Two electrons in LiH₄⁵⁺, with neighbouring nuclei 0.6 bohr apart

Nuclei of charges 3, 1, 1, 1 and 1 are fixed at the apex and then round the base of a square pyramid with all edges 0.6 bohr. In atomic units and in the continuum, an electron has h = −∇²/2 − Σ Zₖ/rₖ. Bound the lowest level E of H = h₁ + h₂ + 1/r₁₂.

Final and intermediate bounds are rounded outwards (lower ones down, upper ones up). Gaps come from the printed bounds.

1. The united atom. Sharing the kinetic energy and the repulsion as 3/7, 1/7, 1/7, 1/7, 1/7 makes H an average of ions of charge 7. Their bare ground state has ⟨r₁₂⟩ = 5/16, so Bazley's projection gives E ≥ −49 + min(16/5, 147/8) = −45.8.

2. The two lowest levels e₁ and e₂ of h. With K = (κ² − ∇²)/2, each 1/rₖ is K/κ on e^(−κrₖ) and at most K/(2κ) on its K-orthogonal complement (Coulomb Sturmians). In K's inner product their normalized overlap is S = (1 + κd)e^(−κd) at distance d. So h's nth level is at least −κ²/2 if Σ Zₖ + λₙ ≤ 2κ, where λₙ is the nth largest eigenvalue of SₖₗZₗ.
At κ = 5.14, S is at most 0.1870 (d = 0.6) and 0.0685 (d = 0.6√2), and λ₁ is at most the largest row sum with the weights 1, 0.31, 0.31, 0.31, 0.31:
nucleus 1: 3 + 1.24·0.1870 ≤ 3.232
nuclei 2, 3, 4 and 5: 1 + (3.62·0.1870 + 0.31·0.0685)/0.31 ≤ 3.253
As 7 + 3.253 ≤ 2·5.14, e₁ ≥ −5.14²/2 ≥ −13.21.
At κ = 4.33, S, rounded up by less than 0.001, is 0.268 and 0.119, and by interlacing λ₂ is at most the largest absolute row sum after removing nucleus 1:
nuclei 2, 3, 4 and 5: 1 + 2·0.268 + 0.119 = 1.655
As 7 + 1.655 ≤ 2·4.33, e₂ ≥ −9.38. Without repulsion, E ≥ −2·13.21 = −26.42.

3. Projecting on the unknown orbital. With Δ = e₂ − e₁, the dipole sum rule limits each coordinate's variance in h's ground state to 1/(2Δ), so ⟨r₁₂⟩ ≤ √(3/Δ) for two electrons in it. Bazley's bound 2e₁ + min(√(Δ/3), Δ) rises with both levels, so their lower bounds may stand in.
E ≥ −2·13.21 + min(√(3.83/3), 3.83) ≥ −25.30.

4. A trial state. Put both electrons in (1 + s)e^(−s) at the centre of charge, with s = 4.2r. Its kinetic energy is (3/14)·4.2², its self-repulsion is (5373/12544)·4.2, and its potential is 4.2·v(s), with v = 1/s − (1/s + 19/14 + 5s/7 + s²/7)e^(−2s).
Charge 3 at distance 0.6√(8/49): s ≤ 1.0183 and v ≥ 0.56260.
Charge 4 at distance 0.6√(29/49): s ≤ 1.9387 and v ≥ 0.43724.
So E ≤ (3/7)·4.2² − 8.4·(3·0.56260 + 4·0.43724) + (5373/12544)·4.2 ≤ −19.50.

Result: −25.30 ≤ E ≤ −19.50. Relative to the trial state's total binding, 19.50, the gaps are 135% (united atom), 35.5% (no repulsion) and 29.7% (sum rule). A Gaussian basis gives e₁ ≈ −11.25 and e₂ ≈ −5.77 (uncertified), with which step 3 would give −21.15.

Second case. Nuclei of charges 3, 1, 1, 1 and 1 are fixed at the apex and then round the base of a square pyramid with all edges 1.1 bohr.

1. The united atom. As in the last case.

2. The two lowest levels e₁ and e₂ of h.
At κ = 5.01, S is at most 0.0264 (d = 1.1) and 0.0037 (d = 1.1√2), and λ₁ is at most the largest row sum with the weights 1, 0.041, 0.041, 0.041, 0.041:
nucleus 1: 3 + 0.164·0.0264 ≤ 3.005
nuclei 2, 3, 4 and 5: 1 + (3.082·0.0264 + 0.041·0.0037)/0.041 ≤ 2.989
As 7 + 3.005 ≤ 2·5.01, e₁ ≥ −5.01²/2 ≥ −12.56.
At κ = 4.07, S, rounded up by less than 0.001, is 0.063 and 0.014, and by interlacing λ₂ is at most the largest absolute row sum after removing nucleus 1:
nuclei 2, 3, 4 and 5: 1 + 2·0.063 + 0.014 = 1.14
As 7 + 1.14 ≤ 2·4.07, e₂ ≥ −8.29. Without repulsion, E ≥ −2·12.56 = −25.12.

3. Projecting on the unknown orbital.
E ≥ −2·12.56 + min(√(4.27/3), 4.27) ≥ −23.93.

4. A trial state. Put both electrons in e^(−s) at nucleus 1, with s = 2.8r. Its kinetic energy is (1/2)·2.8², its self-repulsion is (5/8)·2.8, and its potential is 2.8·v(s), with v = 1/s − (1/s + 1)e^(−2s).
Charge 3 at the centre: v = 1.
Charge 4 at distance 1.1: s = 3.08 and v ≥ 0.32187.
So E ≤ 2.8² − 5.6·(3 + 4·0.32187) + (5/8)·2.8 ≤ −14.41.

Result: −23.93 ≤ E ≤ −14.41. Relative to the trial state's total binding, 14.41, the gaps are 218% (united atom), 74.3% (no repulsion) and 66.1% (sum rule). A Gaussian basis gives e₁ ≈ −8.25 and e₂ ≈ −5.06 (uncertified), with which step 3 would give −15.47.